The Neumann gap of a polyomino of 21 squares

· · · · · A · · · ·
· · · · · B · · · ·
· · · C D E F G H I
· · · J K L M N · ·
O P Q R S · T · · ·
· · U · · · · · · ·

With ∂ψ/∂n = 0 on the boundary of these 21 unit squares, the continuum −∇² has λ₁ = 0. Bound λ₂. Where does the comparison with a graph lose?

Bounds are rounded outwards (lower ones down, upper ones up). Widths come from the printed bounds.

Let m be the mean of ψ on a square. Over adjacent pairs, Σ(m − m′)² ≤ ∫|∇ψ|², and the variance within the squares is at most ∫|∇ψ|²/π². Adding the variances between and within them gives 1/λ₂ ≤ 1/a + 1/π², where a is the gap of the squares' graph Laplacian.

Dropping CJ, DK, FM, GN and RS leaves a tree. Join every pair of squares by its path. By Cauchy–Schwarz, 21/a is at most the largest total length of the paths through one link.

link | smaller side | sizes | each side's summed distances to it | total length
KL | JKOPQRSU | 8, 13 | 20, 30 | 8×13 + 13×20 + 8×30 = 604
EL | ABCDEFGHI | 9, 12 | 16, 33 | 9×12 + 12×16 + 9×33 = 597
JK | JOPQRU | 6, 15 | 13, 44 | 6×15 + 15×13 + 6×44 = 549
JR | OPQRU | 5, 16 | 8, 59 | 5×16 + 16×8 + 5×59 = 503
QR | OPQU | 4, 17 | 4, 75 | 4×17 + 17×4 + 4×75 = 436
EF | FGHI | 4, 17 | 6, 51 | 4×17 + 17×6 + 4×51 = 374
FG | GHI | 3, 18 | 3, 68 | 3×18 + 18×3 + 3×68 = 312
LM | MNT | 3, 18 | 2, 53 | 3×18 + 18×2 + 3×53 = 249
PQ | OP | 2, 19 | 1, 93 | 2×19 + 19×1 + 2×93 = 243
GH | HI | 2, 19 | 1, 86 | 2×19 + 19×1 + 2×86 = 229
BE | AB | 2, 19 | 1, 58 | 2×19 + 19×1 + 2×58 = 173
DE | CD | 2, 19 | 1, 58 | 2×19 + 19×1 + 2×58 = 173
OP | O | 1, 20 | 0, 112 | 20 + 112 = 132
HI | I | 1, 20 | 0, 105 | 20 + 105 = 125
QU | U | 1, 20 | 0, 95 | 20 + 95 = 115
AB | A | 1, 20 | 0, 77 | 20 + 77 = 97
CD | C | 1, 20 | 0, 77 | 20 + 77 = 97
MN | N | 1, 20 | 0, 72 | 20 + 72 = 92
MT | T | 1, 20 | 0, 72 | 20 + 72 = 92
KS | S | 1, 20 | 0, 62 | 20 + 62 = 82

So a ≥ 21/604 and λ₂ ≥ 0.0346. The full Laplacian has the diagonal (1, 2, 2, 3, 4, 3, 3, 2, 1, 3, 4, 3, 4, 2, 1, 2, 3, 3, 2, 1, 1). With 0.0966 taken off it, the pivots are 0.903, 0.796, 1.90, 2.38, 2.23, 2.45, 2.50, 1.50, 0.238, 2.23, 2.66, 1.70, 2.34, 0.139, 0.903, 0.796, 1.65, 1.11, −3.35, 1.39, 0.00034. Only S's is negative, so a > 0.0966 and λ₂ ≥ 0.0956. From above, try a bilinear ψ with these corner values:

  ·   ·   ·   ·   ·  −4  −4   ·   ·   ·   ·
  ·   ·   ·   ·   ·  −4  −4   ·   ·   ·   ·
  ·   ·   ·   2   1  −2  −4  −7 −10 −12 −13
  ·   ·   ·   3   2  −1  −4  −7  −9 −12 −13
 17  16  13   7   4   1  −5  −7  −8   ·   ·
 17  16  13  10   5   4  −7  −6   ·   ·   ·
  ·   ·  12  12   ·   ·   ·   ·   ·   ·   ·

Summed from A to U, ∫|∇ψ|² = (0 + 16 + 12 + 60 + 40 + 54 + 40 + 40 + 6 + 82 + 78 + 132 + 40 + 16 + 6 + 54 + 144 + 124 + 52 + 12 + 24)/6 = 172, ∫ψ² = (576 + 448 + 150 + 30 + 292 + 1116 + 2470 + 4180 + 5628 + 616 + 120 + 246 + 1210 + 2170 + 9804 + 7596 + 4230 + 1582 + 466 + 1410 + 4980)/36 = 1370 and ∫ψ = 7/4. Without its mean, ψ gives λ₂ ≤ 0.126. On triangles of diameter h, Crouzeix–Raviart elements with Liu's correction, and conforming linear ones, give these lower and upper bounds:

h | edges | lower | upper | width/upper | time
1 | 143 | 0.103 | 0.127 | 19% | 20 ms
1/2 | 538 | 0.1098 | 0.1191 | 7.8% | 30 ms
1/4 | 2084 | 0.1124 | 0.1162 | 3.3% | 70 ms
1/8 | 8200 | 0.1135 | 0.1150 | 1.3% | 0.5 s (also bounding λ₃ to λ₆)

Test each step on an accurate normalized trial state, of energy 0.1143 (uncertified). Its Σ(m − m′)² is 0.09766, which is 85% of that energy. Its means carry 99.1% of the norm, and their Rayleigh quotient on the graph is 0.0985, against a ≈ 0.0966. The largest jumps in m are 0.12 at QR, 0.10 at KL, 0.092 at PQ and 0.088 at LM.